An electron in a tetragonal nanocrystal with 12 facets

In nm, the crystal is cut out by x + y ≤ 4 and x + y + 2z ≤ 6, with their images under all sign changes and the exchange of x and y. Bound the lowest eigenvalue λ of the continuum −∇² with hard walls, and the confinement energy 38.1λ/m meV for an effective mass of m = 0.13 electron masses.

Bounds are rounded outwards (lower ones down, upper ones up). Gaps, percentages and energies in meV come from the printed bounds.

facet | copies | corners | area | distance from (0, 0, 0) | copies×area/distance
x + y = 4 | 4 | (4, 0, −1), (0, 4, −1), (0, 4, 1), (4, 0, 1) | 8√2 | 2√2 | 16
x + y + 2z = 6 | 8 | (0, 0, 3), (4, 0, 1), (0, 4, 1) | 4√6 | √6 | 32

The volume is 128/3 + 64 = 320/3, and a ball of that volume has a lower level (Faber–Krahn), so λ ≥ 1.140. A trial state that is constant on scaled copies of the surface gives λ ≤ π²Σ(area/distance)/(3×volume) ≈ π²×48.000/(3×106.67), at most 1.481.

The section at height z or −z has the area S = 32 for 0 ≤ z ≤ 1 and 72 − 48z + 8z² for 1 ≤ z ≤ 3. By Faber–Krahn in the plane it costs at least V = (2.4048255…)²π/S, so the lowest level of −f″ + Vf is a lower bound. With each slab's least V, integrate −f″ + Vf = 1.01f downwards from f(3) = 0:

down to z | largest S | V ≥ | −f′/f
2.8 | 0.3200 | 56.7 | 8.26
2.6 | 1.280 | 14.1 | 4.35
2.4 | 2.880 | 6.30 | 2.94
2.2 | 5.120 | 3.54 | 2.19
2 | 8.000 | 2.27 | 1.70
1.8 | 11.52 | 1.57 | 1.36
1.6 | 15.68 | 1.15 | 1.09
1.4 | 20.48 | 0.887 | 0.874
1.2 | 25.92 | 0.700 | 0.690
1 | 32.00 | 0.567 | 0.528
0.8 | 32.00 | 0.567 | 0.397
0.6 | 32.00 | 0.567 | 0.285
0.4 | 32.00 | 0.567 | 0.185
0.2 | 32.00 | 0.567 | 0.092
0 | 32.00 | 0.567 | 0.0033

With no node and f still growing at the middle, λ ≥ 1.01. Among states even under x → −x, y → −y and z → −z, Liu's Crouzeix–Raviart bound (8432 faces) puts the first two levels above 1.19 and 2.98. Given the second, Lehmann–Goerisch turns each Ritz upper bound into a lower one, here with polynomials on 60 tetrahedra:

degree | functions | lower | upper | gap/upper | time
2 | 82 | 1.246 | 1.277 | 2.4% | 20 ms
3 | 273 | 1.2583 | 1.2597 | 0.11% | 40 ms
4 | 644 | 1.25884 | 1.25911 | 0.021% | 80 ms
6 | 2166 | 1.258962 | 1.258998 | 0.0029% | 0.4 s

With 1.258962 ≤ λ ≤ 1.258998, the energy is 368.972 to 368.984 meV, of which Faber–Krahn proves 91% and the slices 80%. The lowest level that is odd under x → −x lies in [2.36220, 2.36292], by the same method, so it is 323.32 to 323.55 meV higher. The lowest level that is odd under z → −z lies in [2.9222, 2.9234], by the same method, so it is 487.44 to 487.81 meV higher.